Testing ten moments of four fermion modes

The c are fermion operators, and n = c†c. Does any state have these means?
  (a) ⟨n₂⟩ = 0.9, ⟨n₃⟩ = 0.85, ⟨n₄⟩ = 0.15, ⟨n₂n₃⟩ = 0.8, ⟨n₂n₄⟩ = 0.05, ⟨n₃n₄⟩ = 0.05, ⟨n₂c†₃c₄⟩ = −0.2, ⟨n₃c†₁c₂⟩ = 0.2, ⟨n₄c†₂c₃⟩ = 0.05, ⟨c†₁c†₃c₄c₂⟩ = 0.1
  (b) ⟨n₂⟩ = 0.1, ⟨n₃⟩ = 0.1, ⟨n₄⟩ = 0.7, ⟨n₂n₃⟩ = 0, ⟨n₂n₄⟩ = 0.05, ⟨n₃n₄⟩ = 0.05, ⟨n₂c†₃c₄⟩ = −0.1, ⟨n₃c†₁c₂⟩ = 0, ⟨n₄c†₂c₃⟩ = 0.25, ⟨c†₁c†₃c₄c₂⟩ = −0.05
  (c) ⟨n₂⟩ = 0.8, ⟨n₃⟩ = 0.6, ⟨n₄⟩ = 0.7, ⟨n₂n₃⟩ = 0.4, ⟨n₂n₄⟩ = 0.7, ⟨n₃n₄⟩ = 0.1, ⟨n₂c†₃c₄⟩ = 0.3, ⟨n₃c†₁c₂⟩ = 0.2, ⟨n₄c†₂c₃⟩ = −0.4, ⟨c†₁c†₃c₄c₂⟩ = −0.5
  (d) ⟨n₂⟩ = 0.88, ⟨n₃⟩ = 0.62, ⟨n₄⟩ = 0.68, ⟨n₂n₃⟩ = 0.58, ⟨n₂n₄⟩ = 0.48, ⟨n₃n₄⟩ = 0.32, ⟨n₂c†₃c₄⟩ = 0.18, ⟨n₃c†₁c₂⟩ = −0.16, ⟨n₄c†₂c₃⟩ = 0.06, ⟨c†₁c†₃c₄c₂⟩ = 0.34

(a) For A = x₁·n₂c₁ + x₂·n₃c₂ + x₃·c†₃c₄c₂ + x₄·n₄c₃ with real x, every state has ⟨A†A + AA†⟩ = xᵀMx ≥ 0 (the T2 condition). Here Mᵢⱼ is the real part of ⟨Oᵢ†Oⱼ + OⱼOᵢ†⟩, for the operators O in A. The given means are real, so the adjoint of each operator has the same mean:
  M₁₁ = ⟨n₂⟩; M₁₂ = −⟨n₃c†₁c₂⟩; M₁₃ = −⟨c†₁c†₃c₄c₂⟩; M₁₄ = 0
  M₂₂ = ⟨n₃⟩; M₂₃ = ⟨n₂c†₃c₄⟩; M₂₄ = −⟨n₄c†₂c₃⟩
  M₃₃ = ⟨n₃⟩ − ⟨n₂n₃⟩ + ⟨n₂n₄⟩ − ⟨n₃n₄⟩; M₃₄ = 0
  M₄₄ = ⟨n₄⟩
With the given numbers, M = [[0.9, −0.2, −0.1, 0], [−0.2, 0.85, −0.2, −0.05], [−0.1, −0.2, 0.05, 0], [0, −0.05, 0, 0.15]]. No principal 2 × 2 minor is negative. Completing squares,
  20xᵀMx = (1/3)(−x₂ + 3x₄)² + (−2x₁ − 4x₂ + x₃)² + (2/3)(−18x₁ + x₂)² − 202x₁².

The squared forms are independent, so a negative coefficient makes xᵀMx negative for some x, and no state has these means. For example, A = n₂c₁ + n₃c₂ + 4c†₃c₄c₂ demands ⟨n₂⟩ + 17⟨n₃⟩ − 16⟨n₂n₃⟩ + 16⟨n₂n₄⟩ − 16⟨n₃n₄⟩ + 8⟨n₂c†₃c₄⟩ − 2⟨n₃c†₁c₂⟩ − 8⟨c†₁c†₃c₄c₂⟩ ≥ 0, but 0.9 + 17·0.85 − 16·0.8 + 16·0.05 − 16·0.05 + 8·(−0.2) − 2·0.2 − 8·0.1 = −0.25.

(b) With the given numbers, M = [[0.1, 0, 0.05, 0], [0, 0.1, −0.1, −0.25], [0.05, −0.1, 0.1, 0], [0, −0.25, 0, 0.7]]. Completing squares,
  20xᵀMx = (1/2)(2x₁ + x₃)² + (1/6)(−4x₂ + 3x₃)² + (1/14)(−5x₂ + 14x₄)² − (103/42)x₂².

No state has these means: A = 2n₃c₂ + n₄c₃ + c†₃c₄c₂ demands 5⟨n₃⟩ + ⟨n₄⟩ − ⟨n₂n₃⟩ + ⟨n₂n₄⟩ − ⟨n₃n₄⟩ + 4⟨n₂c†₃c₄⟩ − 4⟨n₄c†₂c₃⟩ ≥ 0, but 5·0.1 + 0.7 + 0.05 − 0.05 + 4·(−0.1) − 4·0.25 = −0.2.

(c) With the given numbers, M = [[0.8, −0.2, 0.5, 0], [−0.2, 0.6, 0.3, 0.4], [0.5, 0.3, 0.8, 0], [0, 0.4, 0, 0.7]]. Completing squares,
  10xᵀMx = (1/7)(4x₂ + 7x₄)² + (1/8)(8x₁ − 2x₂ + 5x₃)² + (1/312)(34x₂ + 39x₃)² − (134/273)x₂².

No state has these means: A = 2n₂c₁ + 2n₃c₂ − n₄c₃ − 2c†₃c₄c₂ demands 4⟨n₂⟩ + 8⟨n₃⟩ + ⟨n₄⟩ − 4⟨n₂n₃⟩ + 4⟨n₂n₄⟩ − 4⟨n₃n₄⟩ − 8⟨n₂c†₃c₄⟩ − 8⟨n₃c†₁c₂⟩ + 4⟨n₄c†₂c₃⟩ + 8⟨c†₁c†₃c₄c₂⟩ ≥ 0, but 4·0.8 + 8·0.6 + 0.7 − 4·0.4 + 4·0.7 − 4·0.1 − 8·0.3 − 8·0.2 + 4·(−0.4) + 8·(−0.5) = −0.1.

(d) With the given numbers, M = [[0.88, 0.16, −0.34, 0], [0.16, 0.62, 0.18, −0.06], [−0.34, 0.18, 0.2, 0], [0, −0.06, 0, 0.68]]. Completing squares,
  50xᵀMx = (1/34)(−3x₂ + 34x₄)² + (1/10)(−17x₁ + 9x₂ + 10x₃)² + (1/1510)(151x₁ + 233x₂)² − (68373/5134)x₂².

No state has these means: A = n₂c₁ − n₃c₂ + 2c†₃c₄c₂ demands ⟨n₂⟩ + 5⟨n₃⟩ − 4⟨n₂n₃⟩ + 4⟨n₂n₄⟩ − 4⟨n₃n₄⟩ − 4⟨n₂c†₃c₄⟩ + 2⟨n₃c†₁c₂⟩ − 4⟨c†₁c†₃c₄c₂⟩ ≥ 0, but 0.88 + 5·0.62 − 4·0.58 + 4·0.48 − 4·0.32 − 4·0.18 + 2·(−0.16) − 4·0.34 = −0.1.